Branching on symmetry in a 2-RDM bound: 8 electrons in 7 orbitals of cyclopropenone with its O–C2 bond stretched to 1.35 Å

Cyclopropenone (C₃H₂O, SMILES O=C1C=C1, with its heavy atoms numbered from the left), with its O–C2 bond stretched from 1.19 to 1.35 Å. Bond lengths in Å: C2–C3, C2–C4 1.43. We keep 8 electrons in 7 localized RHF/6-31G orbitals, and freeze the other 20. Filled in the mean field: 1 = s(O), 2 = π(O–C2), 3 = π(C2–C3–C4), 4 = σ(O–C2). Empty: 5 = σ*(O–C2), 6 = π*(C3–C4), 7 = π*(O–C2).

H = Σ h_pq E_pq + ½ Σ (pq|rs)(E_pq E_rs − δ_qr E_ps), where E_pq = a_p†a_q + b_p†b_q, and a and b annihilate up and down electrons. Our bounds are for this finite model, defined by these rounded integrals, with h_pq = h_qp, (pq|rs) = (qp|rs) = (rs|pq) and all others zero. Repulsion integrals under 8 were replaced by their mean field. All energies are in millihartree.
h11 = −4376, h22 = −3803, h33 = −2385, h44 = −4526, h55 = −3431, h66 = −1865, h77 = −2932, h14 = −408, h15 = −140, h23 = −195, h27 = −475, h37 = 373, h45 = −480
(11|11) = 849, (11|22) = 639, (11|33) = 197, (11|44) = 541, (11|55) = 581, (11|66) = 176, (11|77) = 394, (22|22) = 612, (22|33) = 241, (22|44) = 580, (22|55) = 576, (22|66) = 212, (22|77) = 432, (33|33) = 428, (33|44) = 287, (33|55) = 287, (33|66) = 442, (33|77) = 360, (44|44) = 790, (44|55) = 723, (44|66) = 242, (44|77) = 507, (55|55) = 711, (55|66) = 244, (55|77) = 505, (66|66) = 498, (66|77) = 322, (77|77) = 504
(12|12) = 99, (14|14) = 27, (15|15) = 58, (17|17) = 36, (23|23) = 12, (24|24) = 55, (25|25) = 29, (27|27) = 115, (36|36) = 121, (37|37) = 64, (45|45) = 187, (47|47) = 29, (57|57) = 37, (67|67) = 31
(11|15) = −63, (11|23) = 12, (11|27) = 194, (11|37) = −50, (11|45) = 172, (22|14) = 36, (22|15) = 20, (22|23) = 23, (22|27) = 136, (22|37) = −62, (22|45) = 116, (33|15) = 27, (33|27) = −64, (33|37) = 22, (33|45) = −51, (44|14) = 43, (44|15) = 81, (44|23) = 44, (44|27) = 51, (44|37) = −96, (44|45) = 50, (55|14) = 30, (55|15) = 58, (55|23) = 39, (55|27) = 66, (55|37) = −91, (55|45) = 68, (66|15) = 20, (66|23) = −22, (66|27) = −58, (66|37) = 61, (66|45) = −38, (77|15) = 43, (77|23) = 35, (77|27) = −26, (77|37) = −80, (77|45) = −43
(12|17) = 57, (12|24) = 39, (12|25) = 18, (12|47) = 10, (12|57) = 15, (14|15) = 29, (14|27) = 19, (14|45) = 36, (15|23) = 8, (15|27) = −18, (15|37) = −12, (15|45) = −11, (17|24) = 26, (17|57) = 16, (23|27) = −10, (23|37) = −28, (23|45) = −15, (24|25) = 15, (24|34) = 11, (24|35) = −10, (24|47) = −8, (24|57) = 37, (25|47) = 22, (26|36) = −22, (26|67) = −12, (27|37) = 11, (27|45) = 114, (34|47) = −11, (34|57) = 13, (35|47) = 10, (35|57) = −12, (36|67) = 59, (37|45) = 25, (47|57) = −19

We want a narrow window on the energy E of the lowest singlet. Does symmetry help more than further positivity conditions? The variational 2-RDM (two-electron reduced density matrix) lower bound, or bootstrap, is a semidefinite program. Its unknowns are the one- and two-body moments (expectation values), and it minimizes ⟨H⟩ under conditions that the true state meets. The moments that it finds, the minimizer, need not be those of any state. They can be taken real, and averaged over spin rotations and the changes of orbitals' signs that leave H unchanged. We start with the sum rules ⟨N⟩ = 8, ⟨E_pq N⟩ = 8⟨E_pq⟩ and ⟨S²⟩ = 0, and with ⟨O†O⟩ ≥ 0 for every O that removes two electrons (the P condition), adds two (Q) or moves one (G). Our plan from the start is to branch on a symmetry. In the first step we compare that with some cheap conditions, and then we set a target for the gap. At each later step we try further conditions, going on to larger ones, up to a limit, if none gains much. We shortlist them by their results, and from that list keep the cheapest that meets the target, or else the cheapest that gains at least two thirds as much as the best.

For orbital 1, say, n1 = E11, m1 = 2 − n1, S1 is its spin, and z1, s1 and d1 project on zero, single and double occupation. A configuration lists the number of electrons in each orbital. The upper bound comes from a trial state, here the lowest singlet eigenvector, at −18036.026. Its main configurations, with their weights rounded down, are 2222000 90.3%, 2202020 2.6%, 2022002 1.6%, 2122001 1.5%, 2121101 1.4%, 2112020 0.58%. Numbers are computed in floating point unless they are called proved. Proved bounds are rounded outwards. Unproved energies and gains can be off by 1 in their last digit, as we round them so that they add up. Working uses the printed numbers, an expectation value given without working uses the unrounded moments, and a 0 may be a small number rounded.

Step 1. P, Q and G give −18043.581, which leaves a gap of 7.555. We show a few of the moments, rounded, in units of 10⁻⁴. We mostly pick ones that differ a lot from the trial state's, or that a test below depends on.
moment | meaning | trial state | minimizer
d6 | π*(C3–C4) doubly occupied | 349 | 378
m2m3 | holes in π(O–C2) times holes in π(C2–C3–C4) | 113 | 918
m3n7 | holes in π(C2–C3–C4) times electrons in π*(O–C2) | 129 | 951
n6n7 | electrons in π*(C3–C4) times electrons in π*(O–C2) | 51 | 777
S2·S6 | spin correlation of π(O–C2) and π*(C3–C4) | 0 | −74
E73 | an electron from π(C2–C3–C4) to π*(O–C2) | 459 | 296
E73² | a pair from π(C2–C3–C4) to π*(O–C2) | −732 | −1510
Against the trial state, the minimizer changes the terms of H that move no electrons by +11.40. Among the others, it saves most on moving a pair from π(C2–C3–C4) to π*(O–C2) (−4.98), then an electron from π(C2–C3–C4) to π*(O–C2) (−3.75), then two electrons from π(O–C2) and σ(O–C2) to σ*(O–C2) and π*(O–C2) (−3.71).
With K = n5 + n6 + n7 electrons excited, ⟨K(K − 1)⟩/⟨K⟩ would be 1 for double excitations alone. It is 1.01 in the trial state and 1.98 in the minimizer, whose excitations come in larger bunches.

To find the numbered tests, we scan thousands of simple inequalities at the minimizer, and pick a few that it breaks, favouring short ones with a large estimated gain. For contrast, we sometimes add one that it meets.

(1) An odd number of electrons in π(O–C2) leaves a net spin. With Y = m2 − 1 and T = S2 + 2 S6, Y + 2Tz is odd, so its square is at least 1, and averaging over rotations gives 3Y² + 4T² ≥ 3.
⟨Y²⟩ = ⟨1 − m2 + 2 z2⟩ = 10000 − 872 + 2(219) = 9566
⟨T²⟩ = ⟨¾ s2 + 3 s6 + 4 S2·S6⟩ = ¾(434) + 3(70) + 4(−74) = 239.5
⟨3Y² + 4T² − 3⟩ = 3(9566) + 4(239.5) − 30000 = −344, which is impossible. The trial state gives 0.

Erdahl's T1 condition is ⟨O†O + OO†⟩ ≥ 0 for any sum O of products of three annihilators. The three-body terms cancel. Braces limit O to some orbitals. We can ask that a few orbitals have a positive reduced density matrix, with only the electron numbers and spins that the other orbitals can complete. Its higher moments are new unknowns, shared with any other condition on those orbitals.
A condition's cost is its number of Lagrange multipliers: one for an equation or inequality, and r(r + 1)/2 for each spin block with r rows, which makes 3724 for P, Q and G. Its least eigenvalue is that of its matrix at the current minimizer, in the moments' units, with a row for each distinct product of operators. Its gain is the rise in the bound when we add it and solve again. A density matrix has a row for each allowed state. Higher moments are chosen to make the least eigenvalue as large as possible, even where kept conditions share them.
To search for good orbitals for a type of condition, we estimate the gains of many choices, solve with up to three of the most promising, and list the best. Other candidates may just take the orbitals of a numbered test. In all we solve with 7 conditions, and list 5.
condition | cost | least eigenvalue | gain
(1) alone | 1 | – | 0.051
T1 on {3,6,7} | 37 | −81 | 1.299
(1) for every choice of orbitals | 42 | – | 0.063
density matrices of {2,3,7} and {3,6,7} | 210 | −15 | 2.693
T1 on {3,5,6,7} | 220 | −82 | 1.340

Now consider symmetry. Every term of H changes the number of electrons in {6}, {1,4,5} or {2,3,7} by an even amount, so an eigenstate can be taken to have a definite parity there, which is that of the number of singly occupied orbitals.
{6} is even in the trial state, which requires −s6 = 0. The minimizer has ⟨−s6⟩ = −70, which shows that it mixes in the other parity.
{1,4,5} is even in the trial state, which requires four inequalities. The minimizer does worst on s1 − s4 + s5 ≥ 0, with ⟨s1 − s4 + s5⟩ = 28 − 176 + 168 = 20, which passes this test.
{2,3,7} is even in the trial state, which requires four inequalities. The minimizer does worst on −s2 + s3 + s7 ≥ 0, with ⟨−s2 + s3 + s7⟩ = −434 + 32 + 321 = −81, which shows that it mixes in the other parity.

We can add the density matrix of such a set with both parities, or branch: solve once with only its even states and once with only its odd ones, and take the lower of the two bounds.
orbitals | both parities | even | odd | gain
{6} | −18043.581 | −18042.798 | −17796.963 | 0.783
{1,4,5} | −18043.375 | −18043.348 | −17637.041 | 0.233
{2,3,7} | −18042.043 | −18041.941 | −17813.359 | 1.640
As planned, we branch. Going by the table, we pick {2,3,7}, which gains less than the best of the conditions above, even though we put a low cap on their cost. The density matrix with both parities already gives 1.538 of that gain. Adding all of T1 instead would gain 5.329 at a cost of 6958. The odd branch is already above the trial state, so only the even one needs more work, and its gap is 5.915. We set a target of 0.7. From now on, a density matrix keeps only the states that can occur in that branch.

Step 2. The unit is now 10⁻⁵.
moment | meaning | trial state | minimizer
d5 | σ*(O–C2) doubly occupied | 734 | 993
m3n7 | holes in π(C2–C3–C4) times electrons in π*(O–C2) | 1290 | 4526
n6n7 | electrons in π*(C3–C4) times electrons in π*(O–C2) | 506 | 3422
S2·S5 | spin correlation of π(O–C2) and σ*(O–C2) | 371 | 530
E72E54 | electrons from π(O–C2) to π*(O–C2) and from σ(O–C2) to σ*(O–C2) | −22186 | −23532
⟨K(K − 1)⟩/⟨K⟩ is 1.61, against 1.01 in the trial state.

T2 is like T1, but for products of a creator followed by two annihilators. The negative eigenvalues of the whole T1 matrix, over spin orbitals, add up to −10576 in those units, with most weight on products of the orbitals 245 (10%), 367 (10%), 257 (7%) and 366 (7%). Those of T2 add up to −53255, led by 2†36 (4%), 7†25 (3%), 6†27 (3%) and 3†36 (3%).

(2) The spin of σ*(O–C2) can't pair fully with σ(O–C2) and π*(O–C2) at once. They have spin j ≤ 1, and its product with a spin ½ is at least −(j + 1)/2. So S5·(S4 + S7) ≥ −s5.
⟨s5 + S4·S5 + S5·S7⟩ = 1676 + (−1114) + (−701) = −139, which is impossible. The trial state gives 235. Mixing in 139/374 ≈ 37% of the trial state would repair it, so alone it can close at most that much of the gap.

(3) An odd number of electrons in π(C2–C3–C4), π*(C3–C4) and π*(O–C2) leaves a net spin. With Y = m3 − n6 − n7 + 1 and T = S3 + S6 + S7, Y + 2Tz is odd, so 3Y² + 4T² ≥ 3.
⟨Y²⟩ = ⟨1 + 3 m3 − n6 − n7 + 2 z3 + 2 d6 + 2 d7 − 2 m3n6 − 2 m3n7 + 2 n6n7⟩ = 100000 + 3(7292) − 7488 − 8437 + 2(3278) + 2(3666) + 2(2469) − 2(13726) − 2(4526) + 2(3422) = 95117
⟨T²⟩ = ⟨¾ s3 + ¾ s6 + ¾ s7 + 2 S3·S6 + 2 S3·S7 + 2 S6·S7⟩ = ¾(736) + ¾(156) + ¾(3499) + 2(29) + 2(−120) + 2(−62) ≈ 2987
⟨3Y² + 4T² − 3⟩ = 3(95117) + 4(2987) − 300000 = −2701, which is impossible. The trial state gives 102.

(4) Let T = S2 + S3 + S6, the spin of π(O–C2), π(C2–C3–C4) and π*(C3–C4), and X = s2 − s3 − s6. If just 2 is singly occupied, X = 1 and a spin is left over, so T² ≥ ¾. Otherwise X ≤ 0. So T² ≥ ¾X.
⟨T² − ¾X⟩ = ⟨(3/2) s3 + (3/2) s6 + 2 S2·S3 + 2 S2·S6 + 2 S3·S6⟩ = (3/2)(736) + (3/2)(156) + 2(−421) + 2(−194) + 2(29) = 166, so it holds. The trial state gives 327.

(5) The spin of π(O–C2) can couple to σ*(O–C2) only while that holds one electron, and S2·S5 is −¾ in a singlet and ¼ in a triplet. So S2·S5 ≤ ¼ s5.
⟨¼ s5 − S2·S5⟩ = ¼(1676) − 530 = −111, which is impossible. The trial state gives 100.

T2′ extends T2 by letting each of its two squares add its own single annihilators, on any of the same orbitals, to O. Three sets in braces give the orbitals for each of O's three factors. Doublet or quartet limits O to that spin.
We solve with 20 conditions, and list 12.
condition | cost | least eigenvalue | gain
(4) alone | 1 | – | 0.000
(3) alone | 1 | – | 0.094
(2) alone | 1 | – | 0.036
density matrix of {2,5} | 15 | −56 | 0.076
(3) for every choice of orbitals | 35 | – | 0.096
(5) for every choice of orbitals | 42 | – | 0.087
quartet T2 on {2,3,6} | 45 | −127 | 0.131
density matrix of {4,5,7} | 105 | −7.2 | 0.168
doublet T2 on {1,4,5}†{2}{1,4,5} | 171 | −267 | 0.287
doublet T1 on {3,6}{2,3,7}{2,6,7} | 171 | −452 | 1.649
T1 on {3,5,6,7} | 220 | −319 | 0.720
T2′ on {3,6,7}†{2}{6,7} | 231 | −69 | 0.053
We keep doublet T1 on {3,6}{2,3,7}{2,6,7}, and the gap falls to 4.266.

Step 3. The unit is now 10⁻⁴.
moment | meaning | trial state | minimizer
d6 | π*(C3–C4) doubly occupied | 349 | 359
m3n5 | holes in π(C2–C3–C4) times electrons in σ*(O–C2) | 29 | 202
n5n6 | electrons in σ*(O–C2) times electrons in π*(C3–C4) | 25 | 206
S2·S6 | spin correlation of π(O–C2) and π*(C3–C4) | 0 | −21
E72E54 | electrons from π(O–C2) to π*(O–C2) and from σ(O–C2) to σ*(O–C2) | −2219 | −2357
⟨K(K − 1)⟩/⟨K⟩ is 1.32, against 1.01 in the trial state.

The negative eigenvalues of T1 add up to −739, led by 245 (8%), 457 (7%), 345 (6%) and 257 (6%). Those of T2 add up to −3626, led by 5†57 (4%), 7†45 (4%), 5†45 (3%) and 5†25 (3%).

(6) W = 3 S2·S6 + 2 S6·S7 vanishes unless π*(C3–C4) has an unpaired electron. If only orbital 2 has one too, W ≥ −9/4, and if only 7 has, W ≥ −3/2. If both have, W is 5/4 in the quartet and −5/4 ± ½√7 in the doublets. So, rounding down, W ≥ −(21/8) s6.
⟨(21/8) s6 + 3 S2·S6 + 2 S6·S7⟩ = (21/8)(23) + 3(−21) + 2(−12) ≈ −26.6, which is impossible. The trial state gives 0.

(7) This tests the amplitude for moving an electron from s(O) to σ(O–C2) with the T2 operators u = E64a5, v = E65a4, w = E61a5 and x = E65a1, writing (u,v) for ⟨u†v + vu†⟩.
(u,u) = ⟨n5 − ½ m4n5 + ½ m4n6 − ½ n5n6 − 2 S4·S6⟩ = 77
(v,v) = ⟨n5 − ½ m4n5 + ½ m4n6 − ½ n5n6 − 2 S5·S6⟩ = 81
(w,w) = ⟨n5 − ½ m1n5 + ½ m1n6 − ½ n5n6 − 2 S1·S6⟩ = 235
(x,x) = ⟨n5 − ½ m1n5 + ½ m1n6 − ½ n5n6 − 2 S5·S6⟩ = 220
(u,v) = ⟨−½ n5 + ¼ m4n5 − ¼ m4n6 + ¼ n5n6 − S4·S5 + S4·S6 + S5·S6⟩ = 81
(u,w) = ⟨½ E41n5 + E61E46⟩ = 58
(u,x) = ⟨½ E51E45 − ½ E61E46⟩ = −72
(v,w) = ⟨½ E51E45 − ½ E61E46⟩ = −72
(v,x) = ⟨½ E41n5 − ½ E41n6⟩ = 55
(w,x) = ⟨−½ n5 + ¼ m1n5 − ¼ m1n6 + ¼ n5n6 − S1·S5 + S1·S6 + S5·S6⟩ = −92
For O = 3u − 3v − w + x, (O,O) = 9(77) + 9(81) + 235 + 220 − 18(81) − 6(58) + 6(−72) + 6(−72) − 6(55) − 2(−92) = −939, which is impossible. The trial state gives 902.

We solve with 41 conditions, and list 12. From a long list like this one we also drop some at random, but never the best of all.
condition | cost | least eigenvalue | gain
(6) alone | 1 | – | 0.065
(7) with any coefficients | 10 | −47 | 0.032
T2 on {6}†{5}{1,4} | 13 | −16 | 0.032
density matrix of {4,5,7} | 105 | −0.95 | 0.514
T1 on {3,5,6,7} | 220 | −7.7 | 0.101
T2′ on {1,4,5}†{7}{4,5} | 231 | −12 | 0.208
T1 on {1,4,5}{2,4,5}{1,2,5,7} | 650 | −19 | 0.719
T1 on {1,2,4,5,7} | 875 | −23 | 0.795
quartet T2 on {1,4,5,7}†{1,3,4,5,7}{2,3,4,5,7} | 1830 | −25 | 1.592
T1 on {1,2,3,4,5,7} | 2695 | −37 | 1.769
T1 on {2,6,7}{2,4,5,6,7}{1,3,4,5,6,7} | 3646 | −27 | 0.988
T2′ on {1,2,4,5,7}†{2,4,5}{2,5,7} | 3705 | −39 | 1.192
The last addition has raised the gain of the density matrix of {4,5,7} from 0.168 to 0.514. We keep quartet T2 on {1,4,5,7}†{1,3,4,5,7}{2,3,4,5,7}, and the gap falls to 2.674.

Step 4.
moment | meaning | trial state | minimizer
m2n6 | holes in π(O–C2) times electrons in π*(C3–C4) | 178 | 274
m3n5 | holes in π(C2–C3–C4) times electrons in σ*(O–C2) | 29 | 130
n5n6 | electrons in σ*(O–C2) times electrons in π*(C3–C4) | 25 | 114
E72 | an electron from π(O–C2) to π*(O–C2) | −1484 | −1487
E72E54 | electrons from π(O–C2) to π*(O–C2) and from σ(O–C2) to σ*(O–C2) | −2219 | −2334
Against the trial state, the minimizer changes the terms of H that move no electrons by +6.54. Among the others, it saves most on moving two electrons from π(O–C2) and σ(O–C2) to σ*(O–C2) and π*(O–C2) (−2.49), then an electron from π(O–C2) to π*(O–C2) (−1.58), then a pair from σ(O–C2) to σ*(O–C2) (−1.11).
⟨K(K − 1)⟩/⟨K⟩ is 1.19, against 1.01 in the trial state.

The negative eigenvalues of T1 add up to −298, led by 457 (11%), 455 (8%), 237 (6%) and 345 (5%). Those of T2 add up to −1478, led by 2†45 (5%), 2†47 (3%), 2†25 (3%) and 7†25 (2%).

(8) X = m1 + m4 − n5, or 4 less the electrons in s(O), σ(O–C2) and σ*(O–C2), takes integer values, so X² ≥ X.
⟨X⟩ = ⟨m1 + m4 − n5⟩ = 55 + 319 − 360 = 14
⟨X²⟩ = ⟨m1 + m4 + n5 + 2 z1 + 2 z4 + 2 d5 + 2 m1m4 − 2 m1n5 − 2 m4n5⟩ = 55 + 319 + 360 + 2(13) + 2(67) + 2(80) + 2(15) − 2(72) − 2(456) = 28
⟨½X(X − 1)⟩ = ½(28) − ½(14) = 7, so it holds. The trial state gives 18.5.

We solve with 13 conditions, and list 8.
condition | cost | least eigenvalue | gain
(8) for every choice of orbitals | 35 | – | 0.000
quartet T2 on {1,2,4,5} | 300 | −5.1 | 0.044
density matrix of {1,4,5,7} | 866 | −0.19 | 0.485
T2′ on {2,3,5,7}†{4,5}{1,2,4,5,7} | 3332 | −11 | 0.255
doublet T2 on {2,3,4,5,7}†{2,3,4}{4,5,7} | 3655 | −14 | 0.182
all of T1 | 6958 | −19 | 0.860
doublet T2 on {1,2,3,4,5,7}†{2,4,5}{2,3,5,7} | 7260 | −19 | 0.374
T2′ on {2,3,4,5,7}†{2,4,5,7}{3,4,5,7} | 9150 | −24 | 0.460
We keep all of T1, and the gap falls to 1.814.

Step 5.
moment | meaning | trial state | minimizer
m3n5 | holes in π(C2–C3–C4) times electrons in σ*(O–C2) | 29 | 80
n5n6 | electrons in σ*(O–C2) times electrons in π*(C3–C4) | 25 | 59
S3·S4 | spin correlation of π(C2–C3–C4) and σ(O–C2) | −2 | −10
E54² | a pair from σ(O–C2) to σ*(O–C2) | −1503 | −1555
E72E54 | electrons from π(O–C2) to π*(O–C2) and from σ(O–C2) to σ*(O–C2) | −2219 | −2301

The negative eigenvalues of T2 add up to −498, led by 7†25 (3%), 3†16 (3%), 5†45 (3%) and 2†25 (3%).

condition | cost | least eigenvalue | gain
density matrices of {2,3,5,7} and {2,3,6,7} | 518 | −0.39 | 0.296
density matrix of {1,4,5,7} | 866 | −0.08 | 0.207
T2′ on {1,2,4,5,7}†{1,2,4,5}{1,2,5,7} | 9150 | −4.9 | 0.266
doublet T2 on {1,2,3,4,5,7}†{1,2,4,5}{2,4,5,7} | 9591 | −5.8 | 0.258
T2 on {1,2,3,4,5,7}†{1,4,5,7}{1,2,3,4,5,7} | 22098 | −12 | 0.687
T2′ on {1,2,3,4,5,7}†{1,2,5,7}{2,3,4,5,7} | 23271 | −17 | 1.140
We keep T2′ on {1,2,3,4,5,7}†{1,2,5,7}{2,3,4,5,7}, and the gap falls to 0.674.

That meets the target. Without branching, the same additions and the density matrix of {2,3,7} with both parities would leave 0.682. For comparison, the even branch would leave 2.203 with all of T1 at a cost of 6958, or 0.319 with all of T2′ at a cost of 74781.

For the conditions that we kept, the Lagrange multipliers write H as a constant plus terms with nonnegative expectation values (a sum-of-squares certificate, too long to print). Rounding them and the trial state, checking in exact arithmetic and rounding the result outwards proves that the odd branch is at least −17813.360, and that −18036.701 ≤ E ≤ −18036.026.
Evaluating the certificate in the trial state shows where the remaining gap is, rounded so as to add up: 0.025 in P, 0.057 in Q, 0.222 in G, 0.013 in the density matrix of {2,3,7}, 0.083 in all of T1 and 0.274 in T2′ on {1,2,3,4,5,7}†{1,2,5,7}{2,3,4,5,7}. The other conditions have under 0.001 each.